Two-electron density-matrix bounds for triplet CoP, (14e, 10o)

The bond length is set to 1.99 Å. H is the Coulomb Hamiltonian of 14 electrons in the 10 natural orbitals of a ³B₁ CASSCF/cc-pVDZ solution, with 14 inner orbitals (8 a₁, 3 b₁, 3 b₂) kept full. This finite model is defined by its integrals in double precision, and its lower bounds say nothing about the continuum.

Orbitals (C2v labels; main atomic weights):
1 (a₁): P 3sσ
2 (a₁): Co 3dδ
3 (a₁): σ; P 3p 59%, Co 4s 36%
4 (b₂): π; P 3p 56%, Co 3d 42%
5 (a₁): σ; Co 3d 85%, P 3p 11%
6 (b₁): π; Co 3d 66%, P 3p 33%
7 (b₂): π*; Co 3d 58%, P 3p 40%
8 (a₂): Co 3dδ
9 (b₁): π*; P 3p 63%, Co 3d 33%
10 (a₁): σ*; Co 4s 56%, P 3p 27%

The determinant Φ with occupations |2222221100⟩ and unpaired spins up lies at −1721.8904 hartree. E is H's lowest triplet eigenvalue, in millihartree (mEh) from there, and −E will be called the correlation energy. How closely does each positivity condition bound E, and what does it forbid?

Energy bounds are rounded outwards (lower ones down, upper ones up). The gaps and percentages that follow come from the printed numbers, and are rounded down where marked ≥.

⟨H⟩ is linear in the one- and two-electron density matrices (the moments), so its minimum under conditions that every state obeys is a lower bound, here certified in interval arithmetic. The minimizing moments are called the optimum. With annihilators a, occupations n = a†a and their total N, ⟨B†B⟩ ≥ 0 for any linear combination B of monomials aa (D), a†a† (Q) or a†a (G). For aaa (T1) or a†aa (T2), the three-electron terms cancel in ⟨B†B + BB†⟩ ≥ 0. T2′ is ⟨B†B + CC†⟩ ≥ 0, where C is of type a†aa and B adds single annihilators to it. The moments are averaged over the triplet (Ψ's below, too), and obey the sum rules ⟨S²⟩ = 2 and ⟨X(N − 14)⟩ = 0 for X = 1 or a†a. So the 14 electrons form 27 singlet and 64 triplet pairs, and the 6 holes 5 and 10. The 755 distinct moments fill blocks of these sizes.
operators | A₁ | A₂ | B₁ | B₂
D, Q, spin 0 | 22 | 9 | 12 | 12
D, Q, spin 1 | 12 | 9 | 12 | 12
G, spin 0 | 34 | 18 | 24 | 24
G, spin 1 | 34 | 18 | 24 | 24
T1, spin 1/2 | 93 | 73 | 82 | 82
T1, spin 3/2 | 24 | 32 | 32 | 32
T2, spin 1/2 | 284 | 220 | 248 | 248
T2, spin 3/2 | 117 | 105 | 114 | 114

H couples Φ by V = 210 mEh to a function with occupations |2222201120⟩ that lies Δ = 332 above it, so those two alone reach about Δ/2 − √(V² + Δ²/4) = −102. Full CI (1,740 ³B₁ functions) gives a state Ψ with the leading weights |2222221100⟩ 0.700, |2222201120⟩ 0.071, |2222211110⟩ 0.060, |2221212110⟩ 0.037, |2221122101⟩ 0.024, |2222111111⟩ 0.021 and occupations 1.996, 1.987, 1.964, 1.891, 1.887, 1.667, 1.098, 1.016, 0.349, 0.145. Another triplet lies only about 6.3 mEh higher, so an optimum may resemble a mixture of states more than Ψ. Ψ proves E ≤ −222.29 and is numerically exact, so a lower bound's gap to that is its own slack. Among cheaper upper bounds, CISD (151 functions) gives −184, CISDT (645 functions) gives −198 and CISDTQ (1,342 functions) gives −218.8, with excitations counted by orbital occupations.

In the ladder, Pauli caps each spin orbital at one electron. An eigenvalue is the least value of a condition's mean square over B with coefficients of norm 1, and the last column has those below −10⁻⁵ of the next two conditions, at each optimum.
conditions | E ≥ | gap | gap over −E | seconds | eigenvalues
D | −19424 | 19201.71 | 8638% | 0.4 | Q −6.0, G −42
D+Pauli | −15886 | 15663.71 | 7047% | 0.6 | Q −1.0, G −11
DQ | −2058 | 1835.71 | 826% | 0.6 | G −1.9, T1 −0.50
DG | −391.4 | 169.11 | 76% | 0.8 | Q −0.32, T1 −0.28
DQG | −278.0 | 55.71 | 25% | 1.1 | T1 −0.064, T2 −0.075
DQG+T1 | −272.8 | 50.51 | 23% | 2.5 | T2 −0.070, T2′ −0.085
DQG+T2 | −248.7 | 26.41 | 12% | 15 | T1 −0.024, T2′ −0.030
DQG+T1+T2 | −248.3 | 26.01 | 12% | 19 | T2′ −0.030
DQG+T1+T2′ | −238.17 | 15.88 | 7.1% | 17 | –

D alone lets orbital 5 [σ] hold 5.92 electrons, and Pauli closes 18% of the D gap.

The D+Pauli optimum violates Q, for example on orbital 8 [Co 3dδ]. For B = a†₈↑a†₈↓, B†B = (1−n₈↑)(1−n₈↓) = 1 − n₈↑ − n₈↓ + n₈↑n₈↓ has the rounded mean 0.000 in Ψ, but −1.000 in that optimum. In all, Q closes 88% of the D+Pauli gap. Imposing this inequality alone gives E ≥ −15834, or 0.4% of the gain from Q.

The DQ optimum violates G, for example on orbitals 3 [σ], 8 [Co 3dδ] and 10 [σ*]. Take B₁ = a†₈↑a₃↓ and B₂ = a†₈↑a₁₀↓.
rounded mean of | Ψ | DQ
B₁†B₁ = n₃↓(1−n₈↑) = n₃↓ − n₃↓n₈↑ | 0.483 | 0.065
B₂†B₂ = (1−n₈↑)n₁₀↓ = n₁₀↓ − n₈↑n₁₀↓ | 0.031 | −0.120
B₁†B₂ = (1 − n₈↑)a†₃↓a₁₀↓ | −0.001 | −0.510
The last column's −0.120 for B₂ is already impossible, and the cross term makes it worse. For B = B₁ + B₂, ⟨B†B⟩ = 0.065 − 0.120 − 2×0.510 = −1.075, against 0.512 in Ψ. In all, G closes 97% of the DQ gap. Imposing this 2×2 block alone gains next to nothing. All of G on these 3 orbitals gives E ≥ −2053, or 0.3% of the gain from G.

Q closes 67% of the DG gap. Its eigenvalue −0.32 at that optimum belongs to B = 0.43 a†₂↑a†₂↓ + 0.41 a†₅↑a†₅↓ + 0.41 a†₈↑a†₈↓ + 0.36 a†₃↑a†₃↓ + 0.33 a†₇↑a†₇↓ + …

The DQG optimum violates T1, for example on orbitals 6 [π] and 9 [π*]. For B = a₉↓a₉↑a₆↑ (braces are anticommutators), {B†, B} = n₆↑n₉↑n₉↓ + (1−n₆↑)(1−n₉↑)(1−n₉↓) = 1 − n₆↑ − n₉↑ − n₉↓ + n₆↑n₉↑ + n₆↑n₉↓ + n₉↑n₉↓ has the mean 0.006 in Ψ, but −0.053 in that optimum. In all, T1 closes 9.3% of the DQG gap. Imposing this inequality alone gives E ≥ −277.5, or 9.6% of the gain from T1. All of T1 on these 2 orbitals gives E ≥ −277.5, or 9.6% of that gain.

The DQG optimum violates T2, for example on orbitals 5 [σ], 6 [π], 9 [π*] and 10 [σ*]. Take B₁ = a†₁₀↓a₉↓a₉↑ and B₂ = a†₅↓a₉↑a₆↓.
rounded mean of | Ψ | DQG
{B₁†, B₁} = n₉↑n₉↓(1−n₁₀↓) + (1−n₉↑)(1−n₉↓)n₁₀↓ = n₁₀↓ + n₉↑n₉↓ − n₉↑n₁₀↓ − n₉↓n₁₀↓ | 0.119 | 0.060
{B₂†, B₂} = (1−n₅↓)n₆↓n₉↑ + n₅↓(1−n₆↓)(1−n₉↑) | 0.046 | 0.039
{B₁†, B₂} = −[n₉↑ + (1−n₉↑)]a†₅↓a†₉↓a₁₀↓a₆↓ = −a†₅↓a†₉↓a₁₀↓a₆↓ | 0.047 | 0.067
In the last column the cross term's size exceeds the Cauchy–Schwarz limit √(0.060×0.039) = 0.048. For B = B₁ − B₂, ⟨B†B + BB†⟩ = 0.060 + 0.039 − 2×0.067 = −0.035, against 0.071 in Ψ. In all, T2 closes 53% of the DQG gap. Imposing this 2×2 block alone gives E ≥ −277.7, or 1.0% of the gain from T2. All of T2 on these 4 orbitals gives E ≥ −276.2, or 6.1% of that gain.

The DQG+T1 optimum violates T2, for example on orbitals 5 [σ], 9 [π*] and 10 [σ*]. Take B₁ = a†₅↓a₉↑a₅↑ and B₂ = a†₁₀↓a₁₀↑a₉↑.
rounded mean of | Ψ | DQG+T1
{B₁†, B₁} = n₅↑(1−n₅↓)n₉↑ + (1−n₅↑)n₅↓(1−n₉↑) = n₅↓ − n₅↑n₅↓ + n₅↑n₉↑ − n₅↓n₉↑ | 0.046 | 0.059
{B₂†, B₂} = n₉↑n₁₀↑(1−n₁₀↓) + (1−n₉↑)(1−n₁₀↑)n₁₀↓ | 0.039 | 0.000
{B₁†, B₂} = −[n₉↑ + (1−n₉↑)]a†₅↑a†₁₀↓a₁₀↑a₅↓ = −a†₅↑a†₁₀↓a₁₀↑a₅↓ | 0.032 | 0.030
In the last column B₂ has a mean square of about zero, which by Cauchy–Schwarz leaves no room for such a cross term. For B = B₁ − 2B₂, ⟨B†B + BB†⟩ = 0.059 + 4×0.000 − 4×0.030 = −0.061, against 0.074 in Ψ. In all, T2 closes 49% of the DQG+T1 gap. Imposing this 2×2 block alone gives E ≥ −272.5, or 1.2% of the gain from T2. All of T2 on these 3 orbitals gives E ≥ −272.3, or 2.0% of that gain.

T2′ closes 39% of the DQG+T1+T2 gap. Its eigenvalue −0.030 at that optimum belongs to B = 0.76 a₆↑ + 0.20 a†₆↓a₉↓a₉↑ − 0.18 n₄↑a₆↑ + 0.18 a†₈↓a₉↓a₈↑ − 0.14 n₉↑a₆↑ + …

The optima's moments, here and above, are uncertified. In this selection, n with no arrow counts both spins, and S is an orbital's spin.
rounded mean of | Ψ | DQG+T1+T2′ | DQG+T1 | DQG | DQ
n₁ | 1.996 | 1.997 | 1.993 | 1.996 | 1.907
n₂ | 1.987 | 1.845 | 1.716 | 1.736 | 1.969
n₃ | 1.964 | 1.946 | 1.901 | 1.909 | 1.688
n₄ | 1.891 | 1.756 | 1.789 | 1.777 | 1.388
n₅ | 1.887 | 1.861 | 1.835 | 1.824 | 1.114
n₆ | 1.667 | 1.691 | 1.712 | 1.731 | 1.049
n₇ | 1.098 | 0.923 | 0.994 | 0.946 | 1.589
n₈ | 1.016 | 1.240 | 1.287 | 1.261 | 1.018
n₉ | 0.349 | 0.582 | 0.597 | 0.655 | 0.977
n₁₀ | 0.145 | 0.158 | 0.176 | 0.165 | 1.301
a†₉↑a†₉↓a₆↓a₆↑ | −0.252 | −0.200 | −0.224 | −0.192 | −0.049
a†₁₀↑a†₁₀↓a₃↓a₃↑ | −0.106 | −0.110 | −0.169 | −0.168 | 0.009
a†₁₀↑a†₁₀↓a₅↓a₅↑ | −0.077 | −0.095 | −0.120 | −0.135 | −0.053
S₇·S₈ | 0.209 | 0.103 | 0.148 | 0.137 | 0.034
S₅·S₁₀ | −0.048 | −0.043 | −0.045 | −0.048 | −0.005

So −238.17 ≤ E ≤ −222.29. CISD provably holds at least 184/278.0 ≥ 66.1% of the correlation energy by DQG, and 184/238.17 ≥ 77.2% by DQG+T1+T2′.